Cutting a C₁₃H₁₃ cation with one hexagon into fragments: lower bounds in the Hubbard model

The neutral parent is C₁₃H₁₃, with the SMILES [CH2]C1=CC=CC(=C)C1=CC(=C)C=C. Its 13 carbons, numbered in that order, have one π orbital each, and the 13 bonds are 1–2–…–7, 8–9–10–11, 12–13, 2–8, 6–8 and 10–12. The Hamiltonian is H = −t Σ hᵢⱼ + U Σ nᵢ↑nᵢ↓, where hᵢⱼ = Σσ (c†ᵢσ cⱼσ + h.c.) hops along a bond. Here t = 1 and U = 6, so energies are in units of t.

We bound E₀, the lowest energy of this finite lattice model with 12 π electrons, using interacting pieces of at most six atoms.

Bounds are rounded outwards (lower ones down, upper ones up, after a tiny safety margin that can shift even round values). Gaps and percentages come from the printed numbers.

From above, the best determinant found, with Sᶻ = 1, gives −5.161 and a matrix-product state of bond dimension 200 gives E₀ ≤ −6.851, with a hopping energy of −10.6. For a lower bound, put xᵢ = nᵢ − 1 and qᵢ = xᵢ²/2. Since Σxᵢ = −1, the on-site terms equal 6Σqᵢ − 3, and any multiple μ(Σxᵢ + 1) can be subtracted. If H is cut into pieces, E₀ is at least the sum of their lowest eigenvalues, each taken over all electron numbers N and spins S (Anderson's bound).

Start with the bonds. Each term is shared equally among those of the 13 pieces that contain it. Here μ = −3. Like pieces share a row.

piece | how many | N, S | energy ≥
−h₁₂ + 6q₁ + 2q₂ + 3x₁ + x₂ | 3 | 1, 1/2 | −1.001
−h₂₃ + 2q₂ + 3q₃ + x₂ + (3/2)x₃ | 5 | 2, 0 | −1.125
−h₂₈ + 2(q₂ + q₈) + x₂ + x₈ | 2 | 2, 0 | −1.237
−h₃₄ + 3(q₃ + q₄) + (3/2)(x₃ + x₄) | 2 | 1, 1/2 or 2, 0 | −1.001
−h₁₂,₁₃ + 3q₁₂ + 6q₁₃ + (3/2)x₁₂ + 3x₁₃ | 1 | 1, 1/2 | −1.001

So E₀ ≥ −3×1.001 − 5×1.125 − 2×1.237 − 2×1.001 − 1.001 = −14.105. The pieces' ground states disagree: ⟨q₂⟩ is 0.122 in {2, 3} but 0.250 in {1, 2} (the symmetry-averaged trial state has 0.122). Moving a little of a term to the piece where it contributes the higher energy raises the sum.

The next table tunes the shares, then adds a free-electron piece that spans the whole graph (its minimum is −Σ|one-electron levels|), and then lets overlapping pieces trade terms Sᵢ·Sⱼ, xᵢxⱼ and longer hops that cancel in the sum. Each entry has its own tuned μ. A piece that lies inside a larger one is dropped. A linking piece is a bond that those rings miss, with its neighbours if that makes at most six.

pieces | how many | atoms in each | equal | tuned | free piece | trades | gap/hopping energy | seconds
bonds | 13 | 2 | −13.97 | −13.83 | −11.89 | −11.89 | 48% | 1.1
stars (an atom and its neighbours) | 9 | 3–4 | −8.93 | −8.11 | −8.11 | −8.09 | 12% | 2.2
connected triples | 17 | 3 | −9.99 | −9.29 | −9.28 | −9.17 | 22% | 3.2
hexagons with linking pieces | 6 | 4–6 | −8.51 | −7.64 | −7.64 | −7.51 | 6.2% | 9.3
connected sets of four | 24 | 4 | −9.60 | −7.95 | −7.95 | −7.84 | 9.3% | 8.7
bonds with all their neighbours | 9 | 4–6 | −8.57 | −7.57 | −7.57 | −7.47 | 5.8% | 12

For the bonds with all their neighbours, the three steps remove 58%, 0% and 6% of the equal shares' gap.

Here is a whole certificate on the bonds with all their neighbours, with the shares from the column “tuned” rounded. Here μ = −1.77, which leaves a constant of −1.23. Copies are images under the symmetry (1↔7, 2↔6, 3↔5). A piece's slack is its mean in the symmetry-averaged trial state less its bound.

piece | copies | N, S | energy ≥ | slack
−0.4(h₁₂ + h₂₃) − 0.21h₂₈ − 0.16h₃₄ + 2.41q₁ + 2.08q₂ + 1.74q₃ + 0.42q₄ + 0.29q₈ + 0.69x₁ + 0.6x₂ + 0.5x₃ + 0.18x₄ + 0.08x₈ | 2 | 4, 1 | −0.563 | 0.066
−0.6h₁₂ − 0.42h₂₃ − 0.59h₂₈ − 0.2h₆₈ − 0.37h₈₉ + 3.59q₁ + 3.3q₂ + 1.09q₃ + 0.28q₆ + 2.43q₈ + 1.06q₉ + 1.08x₁ + 0.97x₂ + 0.35x₃ + 0.06x₆ + 0.69x₈ + 0.33x₉ | 2 | 5, 1/2 | −1.056 | 0.134
−0.18h₂₃ − 0.49h₃₄ − 0.35h₄₅ + 0.34q₂ + 2.19q₃ + 2.58q₄ + 0.98q₅ + 0.14x₂ + 0.57x₃ + 0.705x₄ + 0.35x₅ | 2 | 3, 1/2 | −0.550 | 0.079
0.01(q₈ + q₉) | 1 | 2, 0 or 2, 1 | −0.001 | 0.003
−0.26h₈₉ − 0.46h₉,₁₀ − 0.34h₁₀,₁₁ − 0.16h₁₀,₁₂ + 0.55q₈ + 2.23q₉ + 2.01q₁₀ + 1.93q₁₁ + 0.32q₁₂ + 0.23x₈ + 0.62x₉ + 0.58(x₁₀ + x₁₁) + 0.05x₁₂ | 1 | 4, 1 | −0.609 | 0.091
−0.54h₉,₁₀ − 0.66h₁₀,₁₁ − 0.84h₁₀,₁₂ − h₁₂,₁₃ + 1.64q₉ + 3.99q₁₀ + 4.07q₁₁ + 5.68q₁₂ + 6q₁₃ + 0.49x₉ + 1.19(x₁₀ + x₁₁) + 1.72x₁₂ + 1.77x₁₃ | 1 | 5, 1/2 | −1.405 | 0.079

So E₀ ≥ −1.23 − 2×0.563 − 2×1.056 − 2×0.550 − 0.001 − 0.609 − 1.405 = −7.583. The slacks of all copies add up to 0.731, which is this certificate's gap up to rounding, and 37% of that lies in the piece on {1, 2, 3, 6, 8, 9} and its image. The best entry in the table of all the cuts gives −7.47 ≤ E₀ ≤ −6.851.